# A lower bound from sets of anticommuting Pauli strings: one C–N π bond and one O–H σ bond of cyanic acid with its C–O–H angle at 75°

Cyanic acid (CHNO, SMILES OC#N), with its C–O–H angle set to 75°. Bond lengths in Å: C–N 1.14; O–H 0.96. We keep 4 electrons in 4 atom-centred combinations of RHF/6-31G* orbitals, and freeze the other 18. They are 1 = sp(O→H), 2 = s(H), 3 = p(C), 4 = p(N). Only the Coulomb integrals (pp|qq) are kept, and the mean field of the others is included in h.

H = Σ h_pq E_pq + ½ Σ (pq|rs) (E_pq E_rs − δ_qr E_ps), where E_pq = a†_p↑ a_q↑ + a†_p↓ a_q↓. It is defined by these rounded integrals, in units of 10 millihartree, with h_pq = h_qp and (pq|rs) = (qp|rs) = (rs|pq). Any others are zero.
h11 = −206, h22 = −139, h33 = −149, h44 = −136, h12 = −35, h34 = −22
(11|11) = 91, (11|22) = 51, (11|33) = 38, (11|44) = 24, (22|22) = 79, (22|33) = 33, (22|44) = 22, (33|33) = 64, (33|44) = 39, (44|44) = 73

Proved bounds are rounded outwards, and the gaps between them come from the printed numbers. Means, estimates and other approximate numbers below are rounded one at a time, so a list of them can miss its exact total in the last digit, and one that shows as zero may just be small. The bounds and gains that are used to compare choices come from unrounded coefficients, so a proof with rounded ones can differ from them. Choices that are combined are tuned again together, so their gains do not simply add.

The aim is to bound the lowest energy E with two up and two down electrons from below, mainly by using which terms of H anticommute.

## Pauli strings

Give each spin orbital a qubit, and write a string as its 4 up qubits, a dot and its 4 down qubits. The Jordan–Wigner mapping turns an occupation into (1 − Z)/2, and a hop a†_p a_q + a†_q a_p into (XZ…ZX + YZ…ZY)/2, running from p to q. With fixed numbers of up and down electrons, exchanging X and Y in a half that has an even number of each, as all of ours do, leaves a string's mean unchanged, and so does exchanging the two halves, in a ground state that is even or odd under reversing all spins. So we may add up the coefficients of such equivalent strings, and later use whichever of them is convenient. Then E is the mean, in that ground state, of
−346.25 + 47.5 ZIII·IIII − 6.5 IZII·IIII + 7 IIZI·IIII + 14.5 IIIZ·IIII + 25.5 ZZII·IIII + 19 ZIZI·IIII + 12 ZIIZ·IIII + 22.75 ZIII·ZIII + 25.5 ZIII·IZII + 19 ZIII·IIZI + 12 ZIII·IIIZ + 16.5 IZZI·IIII + 11 IZIZ·IIII + 19.75 IZII·IZII + 16.5 IZII·IIZI + 11 IZII·IIIZ + 19.5 IIZZ·IIII + 16 IIZI·IIZI + 19.5 IIZI·IIIZ + 18.25 IIIZ·IIIZ − 70 XXII·IIII − 44 IIXX·IIII

Each string P has P² = 1, so 1 ± P = (1 ± P)²/2 is a square. Bounding every string by itself gives E ≥ −346.25 − 473.25 = −819.5.

## A trial state

H is small enough to diagonalize numerically, so we use the ground state and its energy to choose a short trial state, allowing up to nine configurations and 36 determinants in all. For an upper bound, mix these configurations, where |20↑↓⟩ means a†_1↑ a†_1↓ a†_3↑ a†_4↓ acting on the vacuum, and so on:
φ1 = |20↑↓⟩ − |20↓↑⟩
φ2 = |↑↓↑↓⟩ − |↑↓↓↑⟩ − |↓↑↑↓⟩ + |↓↑↓↑⟩
φ3 = |2002⟩
φ4 = |↑↓02⟩ − |↓↑02⟩
φ5 = |02↑↓⟩ − |02↓↑⟩
φ6 = |2020⟩
φ7 = |↑↓20⟩ − |↓↑20⟩
φ8 = |0202⟩
φ9 = |0220⟩
The determinant |20↑↓⟩ has the energy −2·206 − 149 − 136 + 91 + 2·38 + 2·24 + 39 = −443. By the Slater–Condon rules, the lower triangle of ⟨φi|H + 443|φj⟩ is
φ1: 0
φ2: −140, 80
φ3: −44, 0, 19
φ4: 0, −88, −70, 84
φ5: 0, −140, 0, 0, 216
φ6: −44, 0, 0, 0, 0, 40
φ7: 0, −88, 0, 0, 0, −70, 114
φ8: 0, 0, 0, −70, −44, 0, 0, 133
φ9: 0, 0, 0, 0, −44, 0, −70, 0, 142
Take ψ = 50 φ1 + 34 φ2 + 42 φ3 + 28 φ4 + 15 φ5 + 31 φ6 + 21 φ7 + 12 φ8 + 10 φ9. Then ⟨ψ|H + 443|ψ⟩ = −1231958 and ⟨ψ|ψ⟩ = 15493, so E ≤ −443 − 1231958/15493 ≤ −522.51.

## Using the numbers of electrons

A term c P wastes |c| + c ⟨P⟩, which we work out, like the later slacks and sums of squares, from unrounded means. In ψ, the strings with only Z waste about 285.9, because they can't all take their best signs at once, and the others waste 11.1. But the numbers of electrons are fixed, so
M↑ = ZIII·IIII + IZII·IIII + IIZI·IIII + IIIZ·IIII
is zero. So we can add ½ (M B + B M) for any B, which is the product M B without the pairs of strings that anticommute. Each string in B adds its coefficient to all its products with a single Z, so it can reduce several of them at once. We can also subtract a product (1 ± P)(1 ± P′) of commuting strings, which is a square, and wastes little if one factor nearly vanishes in ψ. We let B have a constant, each single Z and each hop with a nonzero (pq|rr), and allow every product in which P and P′ are single Z, or are ZZ that share a Z. We expect good multiples to cancel the strings whose signs are wrong for ψ, and to leave large ones with the right sign, as the next step will need those. To find the multiples, we don't use ψ, but look ahead, and tune them for a high bound together with sets of anticommuting strings of any size, with a small penalty on the products. We keep those multiples throughout, though others may suit single strings or pairs better. With multiples that were tuned numerically, together with anticommuting sets, adding
M↑ (−7 − 8.25 ZIII·IIII − 6.5 IZII·IIII − 10 IIZI·IIII − 3.75 IIIZ·IIII − 8.75 IIII·ZIII − 7 IIII·IZII − 10.5 IIII·IIZI − 4.25 IIII·IIIZ)
and subtracting
10.75(1 + ZIII·IIII)(1 + IIII·ZIII) + 4.5(1 − IZII·IIII)(1 − IIII·IZII) + 2.75(1 + IIIZ·IIII)(1 + IIII·IIIZ) + 1.75(1 + ZZII·IIII)(1 + ZIII·ZIII) + 8.25(1 + ZZII·IIII)(1 + ZIII·IZII) + 1.75(1 + IIZZ·IIII)(1 + IIZI·IIZI) + 3(1 + IIZZ·IIII)(1 + IIZI·IIIZ)
leaves the constant −407.5 and these strings.

| string | coefficient | mean in ψ |
| --- | --- | --- |
| ZIII·IIII | 19 | −0.45 |
| IZII·IIII | −4.5 | 0.45 |
| IIIZ·IIII | 2 | −0.10 |
| ZZII·IIII | 0.75 | −1.00 |
| ZIZI·IIII | 0.75 | −0.05 |
| ZIII·ZIII | 1.5 | 0.09 |
| ZIII·IZII | −0.25 | −0.09 |
| ZIII·IIZI | −0.25 | −0.05 |
| ZIII·IIIZ | −1 | 0.05 |
| IZIZ·IIII | 0.75 | −0.05 |
| IZII·IIZI | −1 | 0.05 |
| IZII·IIIZ | −0.25 | −0.05 |
| IIZZ·IIII | 1 | −1.00 |
| IIZI·IIZI | 3.75 | −0.30 |
| IIIZ·IIIZ | 8.25 | −0.30 |
| XXII·IIII | −70 | 0.88 |
| IIXX·IIII | −44 | 0.94 |

The products waste about 4.1. Now the strings with only Z waste about 28.8 and the others 11.1, and bounding each by itself gives E ≥ −407.5 − 159 = −566.5.

## Pairs of anticommuting strings

Two strings anticommute when the number of places at which they have different letters, neither of them I, is odd. If all the strings in A = Σ c P anticommute with each other, their cross terms cancel and A² = Σ c². So for any r ≥ √(Σ c²), r + A ≥ (r + A)²/2r ≥ 0, and the whole set costs r in place of Σ |c|. We take r to be that root, rounded up. A small term x that joins a large term z then adds only about x²/2z. So we expect a string whose mean is small to do best with a partner that is large and already has the right sign. A large string can be divided among several sets, and it is best divided in proportion to the sizes of its partners.

Searching numerically through the 19 inequivalent pairs for the best bound, and then dropping any that add little, gives these.

| set | r | slack in ψ |
| --- | --- | --- |
| 19 ZIII·IIII − 47.6 XXII·IIII | 51.26 | 0.90 |
| −4.5 IZII·IIII − 11.2 XXII·IIII | 12.08 | 0.22 |
| 1.5 ZIII·ZIII − 3.7 XXII·IIII | 4 | 0.89 |
| −ZIII·IIIZ − 2.5 XXII·IIII | 2.7 | 0.46 |
| 0.75 IZIZ·IIII − 1.9 XXII·IIII | 2.05 | 0.35 |
| −IZII·IIZI − 2.5 XXII·IIII | 2.7 | 0.46 |
| −0.25 IZII·IIIZ − 0.6 XXII·IIII | 0.65 | 0.14 |
| 2 IIIZ·IIII − 6 IIXX·IIII | 6.33 | 0.47 |
| 0.75 ZIZI·IIII − 2.2 IIXX·IIII | 2.33 | 0.22 |
| 3.75 IIZI·IIZI − 11.2 IIXX·IIII | 11.82 | 0.12 |
| 8.25 IIIZ·IIIZ − 24.6 IIXX·IIII | 25.95 | 0.25 |

That leaves, outside any set,
0.75 ZZII·IIII − 0.25 ZIII·IZII − 0.25 ZIII·IIZI + IIZZ·IIII
whose sizes add up to 2.25, with a slack of about 0.53 in ψ.
Hence E ≥ −407.5 − 51.26 − 12.08 − 4 − 2.7 − 2.05 − 2.7 − 0.65 − 6.33 − 2.33 − 11.82 − 25.95 − 2.25 = −531.62.

## Result

So −531.62 ≤ E ≤ −522.51 is proved for this Hamiltonian. The window is 9.11 wide (about 91 millihartree). Diagonalizing in floating point gives E ≈ −522.53, which isn't part of the proof.

# The same method for one C–N π bond and one O–H σ bond of cyanic acid with its C–O–H angle at 115°

Cyanic acid (CHNO, SMILES OC#N), with its C–O–H angle set to 115°. Bond lengths in Å: C–N 1.14; O–H 0.96. We keep 4 electrons in 4 atom-centred combinations of RHF/6-31G* orbitals, and freeze the other 18. They are 1 = sp(O→H), 2 = s(H), 3 = p(C), 4 = p(N). Only the Coulomb integrals (pp|qq) are kept, and the mean field of the others is included in h.

H = Σ h_pq E_pq + ½ Σ (pq|rs) (E_pq E_rs − δ_qr E_ps), where E_pq = a†_p↑ a_q↑ + a†_p↓ a_q↓. It is defined by these rounded integrals, in units of 10 millihartree, with h_pq = h_qp and (pq|rs) = (qp|rs) = (rs|pq). Any others are zero.
h11 = −223, h22 = −142, h33 = −140, h44 = −131, h12 = −44, h34 = −22
(11|11) = 105, (11|22) = 55, (11|33) = 36, (11|44) = 22, (22|22) = 79, (22|33) = 26, (22|44) = 18, (33|33) = 64, (33|44) = 39, (44|44) = 73

The aim is to bound the lowest energy E with two up and two down electrons from below, mainly by using which terms of H anticommute.

## Pauli strings

Give each spin orbital a qubit, and write a string as its 4 up qubits, a dot and its 4 down qubits. With fixed numbers of up and down electrons, exchanging X and Y in a half that has an even number of each, as all of ours do, leaves a string's mean unchanged, and so does exchanging the two halves, in a ground state that is even or odd under reversing all spins. So we may add up the coefficients of such equivalent strings, and later use whichever of them is convenient. Then E is the mean, in that ground state, of
−359.75 + 57.5 ZIII·IIII + 3.5 IZII·IIII + 7 IIZI·IIII + 15.5 IIIZ·IIII + 27.5 ZZII·IIII + 18 ZIZI·IIII + 11 ZIIZ·IIII + 26.25 ZIII·ZIII + 27.5 ZIII·IZII + 18 ZIII·IIZI + 11 ZIII·IIIZ + 13 IZZI·IIII + 9 IZIZ·IIII + 19.75 IZII·IZII + 13 IZII·IIZI + 9 IZII·IIIZ + 19.5 IIZZ·IIII + 16 IIZI·IIZI + 19.5 IIZI·IIIZ + 18.25 IIIZ·IIIZ − 88 XXII·IIII − 44 IIXX·IIII

Bounding every string by itself gives E ≥ −359.75 − 491.75 = −851.5.

## A trial state

H is small enough to diagonalize numerically, so we use the ground state and its energy to choose a short trial state, allowing up to nine configurations and 36 determinants in all. For an upper bound, mix these configurations, where |20↑↓⟩ means a†_1↑ a†_1↓ a†_3↑ a†_4↓ acting on the vacuum, and so on:
φ1 = |↑↓↑↓⟩ − |↑↓↓↑⟩ − |↓↑↑↓⟩ + |↓↑↓↑⟩
φ2 = |20↑↓⟩ − |20↓↑⟩
φ3 = |02↑↓⟩ − |02↓↑⟩
φ4 = |2002⟩
φ5 = |↑↓02⟩ − |↓↑02⟩
φ6 = |0202⟩
φ7 = |2020⟩
φ8 = |↑↓20⟩ − |↓↑20⟩
φ9 = |0220⟩
The determinant |↑↓↑↓⟩ has the energy −223 − 142 − 140 − 131 + 55 + 36 + 22 + 26 + 18 + 39 = −440. By the Slater–Condon rules, the lower triangle of ⟨φi|H + 440|φj⟩ is
φ1: 0
φ2: −176, −34
φ3: −176, 0, 182
φ4: 0, −44, 0, −2
φ5: −88, 0, 0, −88, 42
φ6: 0, 0, −44, 0, −88, 118
φ7: 0, −44, 0, 0, 0, 0, 27
φ8: −88, 0, 0, 0, 0, 0, −88, 76
φ9: 0, 0, −44, 0, 0, 0, 0, −88, 123
Take ψ = 37 φ1 + 50 φ2 + 19 φ3 + 44 φ4 + 31 φ5 + 15 φ6 + 30 φ7 + 23 φ8 + 12 φ9. Then ⟨ψ|H + 440|ψ⟩ = −1987010 and ⟨ψ|ψ⟩ = 17383, so E ≤ −440 − 1987010/17383 ≤ −554.30.

## Using the numbers of electrons

A term c P wastes |c| + c ⟨P⟩, which we work out, like the later slacks and sums of squares, from unrounded means. In ψ, the strings with only Z waste about 286.7, because they can't all take their best signs at once, and the others waste 10.4. But the numbers of electrons are fixed, so
M↑ = ZIII·IIII + IZII·IIII + IIZI·IIII + IIIZ·IIII
is zero. So we can add ½ (M B + B M) for any B, which is the product M B without the pairs of strings that anticommute. With multiples that were tuned numerically, together with anticommuting sets, adding
M↑ (−7 − 7 ZIII·IIII − 3.5 IZII·IIII − 9.5 IIZI·IIII − 4.25 IIIZ·IIII − 7.5 IIII·ZIII − 4.25 IIII·IZII − 10.5 IIII·IIZI − 4.75 IIII·IIIZ)
and subtracting
12.75(1 + ZIII·IIII)(1 + IIII·ZIII) + (1 − IZII·IIII)(1 − IIII·IZII) + 4.25(1 + IIIZ·IIII)(1 + IIII·IIIZ) + (1 + ZZII·IIII)(1 + ZIII·ZIII) + 14.5(1 + ZZII·IIII)(1 + ZIII·IZII) + 2(1 + IIZZ·IIII)(1 + IIZI·IIZI) + 2.25(1 + IIZZ·IIII)(1 + IIZI·IIIZ)
leaves the constant −421.75 and these strings.

| string | coefficient | mean in ψ |
| --- | --- | --- |
| ZIII·IIII | 25 | −0.39 |
| IZII·IIII | −1.5 | 0.39 |
| ZZII·IIII | 1.5 | −1.00 |
| ZIZI·IIII | 1.5 | −0.05 |
| ZIIZ·IIII | −0.25 | 0.05 |
| ZIII·ZIII | 5 | 0.03 |
| ZIII·IZII | 0.25 | −0.03 |
| ZIII·IIIZ | −1.25 | 0.05 |
| IZIZ·IIII | 1.25 | −0.05 |
| IZII·IIZI | −1.75 | 0.05 |
| IIZZ·IIII | 1.5 | −1.00 |
| IIZI·IIZI | 3.5 | −0.29 |
| IIIZ·IIIZ | 7 | −0.29 |
| XXII·IIII | −88 | 0.91 |
| IIXX·IIII | −44 | 0.94 |

The products waste about 5.5. Now the strings with only Z waste about 34.7 and the others 10.4, and bounding each by itself gives E ≥ −421.75 − 183.25 = −605.

## Pairs of anticommuting strings

Searching numerically through the 16 inequivalent pairs for the best bound, and then dropping any that add little, gives these.

| set | r | slack in ψ |
| --- | --- | --- |
| 25 ZIII·IIII − 69.8 XXII·IIII | 74.15 | 1.00 |
| −1.5 IZII·IIII − 4.2 XXII·IIII | 4.46 | 0.06 |
| 5 ZIII·ZIII − 14 XXII·IIII | 14.87 | 2.28 |
| 1.5 ZIZI·IIII − 4.1 IIXX·IIII | 4.37 | 0.42 |
| 1.25 IZIZ·IIII − 3.4 IIXX·IIII | 3.63 | 0.35 |
| 3.5 IIZI·IIZI − 9.5 IIXX·IIII | 10.13 | 0.15 |
| 7 IIIZ·IIIZ − 18.9 IIXX·IIII | 20.16 | 0.29 |
| −1.25 ZIII·IIIZ − 3.4 IIII·IIXX | 3.63 | 0.35 |
| −1.75 IZII·IIZI − 4.7 IIII·IIXX | 5.02 | 0.48 |

That leaves, outside any set,
1.5 ZZII·IIII − 0.25 ZIIZ·IIII + 0.25 ZIII·IZII + 1.5 IIZZ·IIII
whose sizes add up to 3.5, with a slack of about 0.48 in ψ.
Hence E ≥ −421.75 − 74.15 − 4.46 − 14.87 − 4.37 − 3.63 − 10.13 − 20.16 − 3.63 − 5.02 − 3.5 = −565.67.

## Result

So −565.67 ≤ E ≤ −554.30 is proved for this Hamiltonian. The window is 11.37 wide (about 114 millihartree). Diagonalizing in floating point gives E ≈ −554.31, which isn't part of the proof.

# The same method for one C–N π bond and one O–H σ bond of cyanic acid with its C–O–H angle at 180°

Cyanic acid (CHNO, SMILES OC#N), with its C–O–H angle set to 180°. Bond lengths in Å: C–N 1.14; O–H 0.96. We keep 4 electrons in 4 atom-centred combinations of RHF/6-31G* orbitals, and freeze the other 18. They are 1 = sp(O→H), 2 = s(H), 3 = p(C), 4 = p(N). Only the Coulomb integrals (pp|qq) are kept, and the mean field of the others is included in h.

H = Σ h_pq E_pq + ½ Σ (pq|rs) (E_pq E_rs − δ_qr E_ps), where E_pq = a†_p↑ a_q↑ + a†_p↓ a_q↓. It is defined by these rounded integrals, in units of 10 millihartree, with h_pq = h_qp and (pq|rs) = (qp|rs) = (rs|pq). Any others are zero.
h11 = −239, h22 = −137, h33 = −135, h44 = −126, h12 = −49, h34 = −22
(11|11) = 108, (11|22) = 56, (11|33) = 33, (11|44) = 21, (22|22) = 76, (22|33) = 23, (22|44) = 16, (33|33) = 64, (33|44) = 39, (44|44) = 73

The aim is to bound the lowest energy E with two up and two down electrons from below, mainly by using which terms of H anticommute.

## Pauli strings

Give each spin orbital a qubit, and write a string as its 4 up qubits, a dot and its 4 down qubits. With fixed numbers of up and down electrons, exchanging X and Y in a half that has an even number of each, as all of ours do, leaves a string's mean unchanged, and so does exchanging the two halves, in a ground state that is even or odd under reversing all spins. So we may add up the coefficients of such equivalent strings, and later use whichever of them is convenient. Then E is the mean, in that ground state, of
−368.75 + 75 ZIII·IIII + 4 IZII·IIII + 8 IIZI·IIII + 13.5 IIIZ·IIII + 28 ZZII·IIII + 16.5 ZIZI·IIII + 10.5 ZIIZ·IIII + 27 ZIII·ZIII + 28 ZIII·IZII + 16.5 ZIII·IIZI + 10.5 ZIII·IIIZ + 11.5 IZZI·IIII + 8 IZIZ·IIII + 19 IZII·IZII + 11.5 IZII·IIZI + 8 IZII·IIIZ + 19.5 IIZZ·IIII + 16 IIZI·IIZI + 19.5 IIZI·IIIZ + 18.25 IIIZ·IIIZ − 98 XXII·IIII − 44 IIXX·IIII

Bounding every string by itself gives E ≥ −368.75 − 510.75 = −879.5.

## A trial state

H is small enough to diagonalize numerically, so we use the ground state and its energy to choose a short trial state, allowing up to nine configurations and 36 determinants in all. For an upper bound, mix these configurations, where |20↑↓⟩ means a†_1↑ a†_1↓ a†_3↑ a†_4↓ acting on the vacuum, and so on:
φ1 = |20↑↓⟩ − |20↓↑⟩
φ2 = |↑↓↑↓⟩ − |↑↓↓↑⟩ − |↓↑↑↓⟩ + |↓↑↓↑⟩
φ3 = |02↑↓⟩ − |02↓↑⟩
φ4 = |2002⟩
φ5 = |↑↓02⟩ − |↓↑02⟩
φ6 = |0202⟩
φ7 = |2020⟩
φ8 = |↑↓20⟩ − |↓↑20⟩
φ9 = |0220⟩
The determinant |20↑↓⟩ has the energy −2·239 − 135 − 126 + 108 + 2·33 + 2·21 + 39 = −484. By the Slater–Condon rules, the lower triangle of ⟨φi|H + 484|φj⟩ is
φ1: 0
φ2: −196, 140
φ3: 0, −196, 284
φ4: −44, 0, 0, 19
φ5: 0, −88, 0, −98, 118
φ6: 0, 0, −44, 0, −98, 171
φ7: −44, 0, 0, 0, 0, 0, 40
φ8: 0, −88, 0, 0, 0, 0, −98, 140
φ9: 0, 0, −44, 0, 0, 0, 0, −98, 172
Take ψ = 50 φ1 + 32 φ2 + 15 φ3 + 42 φ4 + 26 φ5 + 12 φ6 + 31 φ7 + 21 φ8 + 10 φ9. Then ⟨ψ|H + 484|ψ⟩ = −1411696 and ⟨ψ|ψ⟩ = 14749, so E ≤ −484 − 1411696/14749 ≤ −579.71.

## Using the numbers of electrons

A term c P wastes |c| + c ⟨P⟩, which we work out, like the later slacks and sums of squares, from unrounded means. In ψ, the strings with only Z waste about 284.9, because they can't all take their best signs at once, and the others waste 14.9. But the numbers of electrons are fixed, so
M↑ = ZIII·IIII + IZII·IIII + IIZI·IIII + IIIZ·IIII
is zero. So we can add ½ (M B + B M) for any B, which is the product M B without the pairs of strings that anticommute. With multiples that were tuned numerically, together with anticommuting sets, adding
M↑ (−8 − 7.5 ZIII·IIII − 3.75 IZII·IIII − 8 IIZI·IIII − 3.25 IIIZ·IIII − 8 IIII·ZIII − 4.25 IIII·IZII − 8.5 IIII·IIZI − 3.75 IIII·IIIZ)
and subtracting
17(1 + ZIII·IIII)(1 + IIII·ZIII) + (1 − IZII·IIII)(1 − IIII·IZII) + 2.75(1 + IIIZ·IIII)(1 + IIII·IIIZ) + 2(1 + ZZII·IIII)(1 + ZIII·ZIII) + 13.75(1 + ZZII·IIII)(1 + ZIII·IZII) + 3.25(1 + IIZZ·IIII)(1 + IIZI·IIZI) + 4(1 + IIZZ·IIII)(1 + IIZI·IIIZ)
leaves the constant −435 and these strings.

| string | coefficient | mean in ψ |
| --- | --- | --- |
| ZIII·IIII | 33 | −0.48 |
| IZII·IIII | −2 | 0.48 |
| ZZII·IIII | 1 | −1.00 |
| ZIZI·IIII | 1 | −0.05 |
| ZIIZ·IIII | −0.25 | 0.05 |
| ZIII·IIIZ | −1.25 | 0.05 |
| IZZI·IIII | −0.25 | 0.05 |
| IZIZ·IIII | 1 | −0.05 |
| IZII·IIZI | −1.25 | 0.05 |
| IIZZ·IIII | 1 | −1.00 |
| IIZI·IIZI | 4.25 | −0.29 |
| IIIZ·IIIZ | 7.75 | −0.29 |
| XXII·IIII | −98 | 0.87 |
| IIXX·IIII | −44 | 0.95 |

The products waste about 4.8. Now the strings with only Z waste about 31.5 and the others 14.9, and bounding each by itself gives E ≥ −435 − 196 = −631.

## Pairs of anticommuting strings

Searching numerically through the 16 inequivalent pairs for the best bound, and then dropping any that add little, gives these.

| set | r | slack in ψ |
| --- | --- | --- |
| 33 ZIII·IIII − 92.4 XXII·IIII | 98.12 | 1.89 |
| −2 IZII·IIII − 5.6 XXII·IIII | 5.95 | 0.12 |
| ZIZI·IIII − 2.7 IIXX·IIII | 2.88 | 0.27 |
| IZIZ·IIII − 2.7 IIXX·IIII | 2.88 | 0.27 |
| 4.25 IIZI·IIZI − 11.3 IIXX·IIII | 12.08 | 0.12 |
| 7.75 IIIZ·IIIZ − 20.7 IIXX·IIII | 22.11 | 0.21 |
| −1.25 ZIII·IIIZ − 3.3 IIII·IIXX | 3.53 | 0.34 |
| −1.25 IZII·IIZI − 3.3 IIII·IIXX | 3.53 | 0.34 |

That leaves, outside any set,
ZZII·IIII − 0.25 ZIIZ·IIII − 0.25 IZZI·IIII + IIZZ·IIII
whose sizes add up to 2.5, with a slack of about 0.47 in ψ.
Hence E ≥ −435 − 98.12 − 5.95 − 2.88 − 2.88 − 12.08 − 22.11 − 3.53 − 3.53 − 2.5 = −588.58.

## Result

So −588.58 ≤ E ≤ −579.71 is proved for this Hamiltonian. The window is 8.87 wide (about 89 millihartree). Diagonalizing in floating point gives E ≈ −579.73, which isn't part of the proof.

# The same method for 3 electrons in 4 orbitals of AlH⁻ at 2.20 Å

AlH⁻, with its nuclei 2.20 Å apart along z. We keep 3 electrons in 4 localized ROHF/cc-pVTZ orbitals of the doublet, and freeze the other 12. Filled in the mean field: 1 = s(Al). Half filled: 2 = px(Al). Empty: 3 = py(Al), 4 = σ*(Al–H). Only the repulsion integrals that round to at least 30 millihartree in size are kept, and the mean field of the others is included in h.

H = Σ h_pq E_pq + ½ Σ (pq|rs) (E_pq E_rs − δ_qr E_ps), where E_pq = a†_p↑ a_q↑ + a†_p↓ a_q↓. It is defined by these rounded integrals, in units of 10 millihartree, with h_pq = h_qp and (pq|rs) = (qp|rs) = (rs|pq). Any others are zero.
h11 = −76, h22 = −50, h33 = −55, h44 = −33
(11|11) = 34, (11|22) = 28, (11|33) = 31, (11|44) = 28, (22|22) = 26, (22|33) = 25, (22|44) = 24, (33|33) = 31, (33|44) = 27, (44|44) = 35
(12|12) = 6, (13|13) = 7, (14|14) = 4
(44|14) = 3

The aim is to bound the lowest energy E with two up and one down electron from below, mainly by using which terms of H anticommute.

## Pauli strings

Give each spin orbital a qubit, and write a string as its 4 up qubits, a dot and its 4 down qubits. With fixed numbers of up and down electrons, exchanging X and Y in a half that has an even number of each, as all of ours do, leaves a string's mean unchanged. So we may add up the coefficients of such equivalent strings, and later use whichever of them is convenient. Then E is the mean, in the ground state, of
−28 − 9.75 ZIII·IIII − 18.5 IZII·IIII − 20 IIZI·IIII − 30.75 IIIZ·IIII − 9.75 IIII·ZIII − 18.5 IIII·IZII − 20 IIII·IIZI − 30.75 IIII·IIIZ + 5.5 ZZII·IIII + 6 ZIZI·IIII + 6 ZIIZ·IIII + 8.5 ZIII·ZIII + 7 ZIII·IZII + 7.75 ZIII·IIZI + 7 ZIII·IIIZ + 6.25 IZZI·IIII + 6 IZIZ·IIII + 7 IZII·ZIII + 6.5 IZII·IZII + 6.25 IZII·IIZI + 6 IZII·IIIZ + 6.75 IIZZ·IIII + 7.75 IIZI·ZIII + 6.25 IIZI·IZII + 7.75 IIZI·IIZI + 6.75 IIZI·IIIZ + 7 IIIZ·ZIII + 6 IIIZ·IZII + 6.75 IIIZ·IIZI + 8.75 IIIZ·IIIZ + 5.5 IIII·ZZII + 6 IIII·ZIZI + 6 IIII·ZIIZ + 6.25 IIII·IZZI + 6 IIII·IZIZ + 6.75 IIII·IIZZ + 1.5 XZZX·IIII − 1.5 XZZX·IIIZ + 1.5 IIII·XZZX − 1.5 IIIZ·XZZX + 6 XXII·XXII + 7 XZXI·XZXI + 4 XZZX·XZZX

Bounding every string by itself gives E ≥ −28 − 367 = −395.

## A trial state

H is small enough to diagonalize numerically, so we use the ground state and its energy to choose a short trial state, allowing up to nine configurations and 36 determinants in all. For an upper bound, mix these configurations, where |2↑00⟩ means a†_1↑ a†_1↓ a†_2↑ acting on the vacuum, and so on:
φ1 = |2↑00⟩
φ2 = |0↑20⟩
The determinant |2↑00⟩ has the energy −2·76 − 50 + 34 + 2·28 − 6 = −118. By the Slater–Condon rules, the lower triangle of ⟨φi|H + 118|φj⟩ is
φ1: 0
φ2: 7, 39
Take ψ = 10 φ1 − 2 φ2. Then ⟨ψ|H + 118|ψ⟩ = −124 and ⟨ψ|ψ⟩ = 104, so E ≤ −118 − 124/104 ≤ −119.19.

## Using the numbers of electrons

A term c P wastes |c| + c ⟨P⟩, which we work out, like the later slacks and sums of squares, from unrounded means. In ψ, the strings with only Z waste about 255.5, because they can't all take their best signs at once, and the others waste 20.3. But the numbers of electrons are fixed, so
M↑ = ZIII·IIII + IZII·IIII + IIZI·IIII + IIIZ·IIII
M↓ = −2 + IIII·ZIII + IIII·IZII + IIII·IIZI + IIII·IIIZ
are zero. So we can add ½ (M B + B M) for any B, which is the product M B without the pairs of strings that anticommute. With multiples that were tuned numerically, together with anticommuting sets, adding
M↑ (6.5 − 2.75 ZIII·IIII − 2.75 IZII·IIII − 3.25 IIZI·IIII − 3.25 IIIZ·IIII − IIII·ZIII − 0.75 IIII·IIZI) + M↓ (12.25 − 7 ZIII·IIII − 6 IZII·IIII − 6.75 IIZI·IIII − 6.75 IIIZ·IIII − 2 IIII·ZIII − 3 IIII·IZII − 4 IIII·IIZI − 4 IIII·IIIZ)
and subtracting
0.5(1 + ZIII·IIII)(1 + IIII·ZIII) + 2(1 − IIIZ·IIII)(1 − IIII·IIIZ) + 0.5(1 + IZII·IZII)(1 − IZII·IIZI) + 0.25(1 + IIZZ·IIII)(1 − IIZI·IZII) + 0.25(1 − IIZI·IZII)(1 + IIZI·IIZI) + 0.5(1 − IIIZ·ZIII)(1 − IIIZ·IZII) + 0.25(1 − IIIZ·ZIII)(1 − IIIZ·IIZI)
leaves the constant −81.75 and these strings.

| string | coefficient | mean in ψ |
| --- | --- | --- |
| ZIII·IIII | 10.25 | −0.92 |
| IIIZ·IIII | −8.75 | 1.00 |
| IIII·ZIII | 6 | −0.92 |
| IIII·IZII | −0.25 | 1.00 |
| IIII·IIZI | 0.25 | 0.92 |
| IIII·IIIZ | −8.5 | 1.00 |
| IZZI·IIII | 0.25 | −0.92 |
| IIIZ·IIZI | −0.5 | 0.92 |
| IIII·ZIZI | −0.25 | −1.00 |
| IIII·IZIZ | −1 | 1.00 |
| IIII·IIZZ | −1.25 | 0.92 |
| XZZX·IIII | 1.5 | 0.00 |
| XZZX·IIIZ | −1.5 | 0.00 |
| IIII·XZZX | 1.5 | 0.00 |
| IIIZ·XZZX | −1.5 | 0.00 |
| XXII·XXII | 6 | 0.00 |
| XZXI·XZXI | 7 | −0.38 |
| XZZX·XZZX | 4 | 0.00 |

The products waste about 0.1. Now the strings with only Z waste about 2.4 and the others 20.3, and bounding each by itself gives E ≥ −81.75 − 60.25 = −142.

## Pairs of anticommuting strings

Searching numerically through the 51 inequivalent pairs for the best bound, and then dropping any that add little, gives these.

| set | r | slack in ψ |
| --- | --- | --- |
| −2.6 IIIZ·IIII + 1.5 XZZX·IIII | 3.01 | 0.41 |
| −2.6 IIIZ·IIII − 1.5 XZZX·IIIZ | 3.01 | 0.41 |
| −2.6 IIII·IIIZ + 1.5 IIII·XZZX | 3.01 | 0.41 |
| −2.6 IIII·IIIZ − 1.5 IIIZ·XZZX | 3.01 | 0.41 |
| 7.75 ZIII·IIII + 5.3 XXII·XXII | 9.39 | 2.24 |
| −IIII·IZIZ + 0.7 XXII·XXII | 1.23 | 0.23 |
| −0.5 IIIZ·IIZI + 0.3 XZXI·XZXI | 0.59 | 0.01 |
| −1.25 IIII·IIZZ + 0.9 XZXI·XZXI | 1.55 | 0.05 |
| 2.5 ZIII·IIII + 1.7 XZXI·YZYI | 3.03 | 0.07 |
| 6 IIII·ZIII + 4.1 YZYI·XZXI | 7.27 | 0.15 |
| −3.55 IIIZ·IIII + 2.1 XZZX·XZZX | 4.13 | 0.58 |
| −3.3 IIII·IIIZ + 1.9 XZZX·XZZX | 3.81 | 0.51 |

That leaves, outside any set,
−0.25 IIII·IZII + 0.25 IIII·IIZI + 0.25 IZZI·IIII − 0.25 IIII·ZIZI
whose sizes add up to 1, with a slack of about 1.00 in ψ.
Hence E ≥ −81.75 − 3.01 − 3.01 − 3.01 − 3.01 − 9.39 − 1.23 − 0.59 − 1.55 − 3.03 − 7.27 − 4.13 − 3.81 − 1 = −125.79.

## Larger sets

The same square shows that the means of anticommuting strings obey the uncertainty relation Σ ⟨P⟩² ≤ 1. The bound above, with its best shares, would be reached if each string had the mean −c/r of its set, or ±1 outside any set. A larger set can help only if those means break the relation. Repeat the numerical search, with sets of any size. Its result includes five larger sets. The table has the three with the largest r, and for comparison four random sets, cut to their three largest strings. The last column is what each would add alone to the pairs' bound (computed, not proved).

| source | strings | means that reach the bound | their sum of squares | the same sum in ψ | gain |
| --- | --- | --- | --- | --- | --- |
| the search | ZIII·IIII, XZZX·IIII, XXII·XXII, XZXI·YZYI | −0.83, −0.50, −0.56, −0.56 | 1.57 | 1.00 | 1.9 |
| the search | IIIZ·IIII, XZZX·IIIZ, XZZX·XZZX | 0.87, 0.50, −0.50 | 1.25 | 1.00 | 0.5 |
| the search | IIII·IIIZ, IIIZ·XZZX, XZZX·XZZX | 0.87, 0.50, −0.50 | 1.25 | 1.00 | 0.5 |
| random | IIII·ZIII, XXII·XXII, XZXI·YZYI | −0.83, −0.56, −0.56 | 1.32 | 1.00 | 0.9 |
| random | IIII·ZIII, XXII·XXII, XZZX·YZZY | −0.83, −0.56, −0.50 | 1.25 | 0.85 | 0.7 |
| random | IIII·ZIZI, IIII·XZZX, XXII·XXII | 1.00, −0.50, −0.56 | 1.57 | 1.00 | 0.1 |
| random | XZZX·IIII, IIIZ·XZZX, XZXI·XZXI | −0.50, 0.50, −0.56 | 0.82 | 0.15 | 0.0 |

In full, that search gives these sets.

| set | r | slack in ψ |
| --- | --- | --- |
| 10.25 ZIII·IIII + 1.5 XZZX·IIII + 3.8 XXII·XXII + 4.1 XZXI·YZYI | 11.78 | 0.74 |
| 6 IIII·ZIII + 1.5 IIII·XZZX + 2.2 XXII·XXII + 2.4 YZYI·XZXI | 6.99 | 0.53 |
| −8.75 IIIZ·IIII − 1.5 XZZX·IIIZ + 1.9 XZZX·XZZX | 9.08 | 0.33 |
| −8.5 IIII·IIIZ − 1.3 IIIZ·XZZX + 1.8 XZZX·XZZX | 8.79 | 0.29 |
| −1.25 IIII·IIZZ − 0.2 IIIZ·XZZX + 0.5 XZXI·XZXI + 0.3 XZZX·YZZY | 1.4 | 0.05 |

That leaves, outside any set,
−0.25 IIII·IZII + 0.25 IIII·IIZI + 0.25 IZZI·IIII − 0.5 IIIZ·IIZI − 0.25 IIII·ZIZI − IIII·IZIZ
whose sizes add up to 2.5, with a slack of about 1.04 in ψ.
Hence E ≥ −81.75 − 11.78 − 6.99 − 9.08 − 8.79 − 1.4 − 2.5 = −122.29.

The earlier tuning of the multiples and sets together, with nothing rounded or dropped, had reached about −121.13 (computed, not proved).

## Result

So −122.29 ≤ E ≤ −119.19 is proved for this Hamiltonian. The window is 3.10 wide (about 31 millihartree). Diagonalizing in floating point gives E ≈ −119.40, which isn't part of the proof.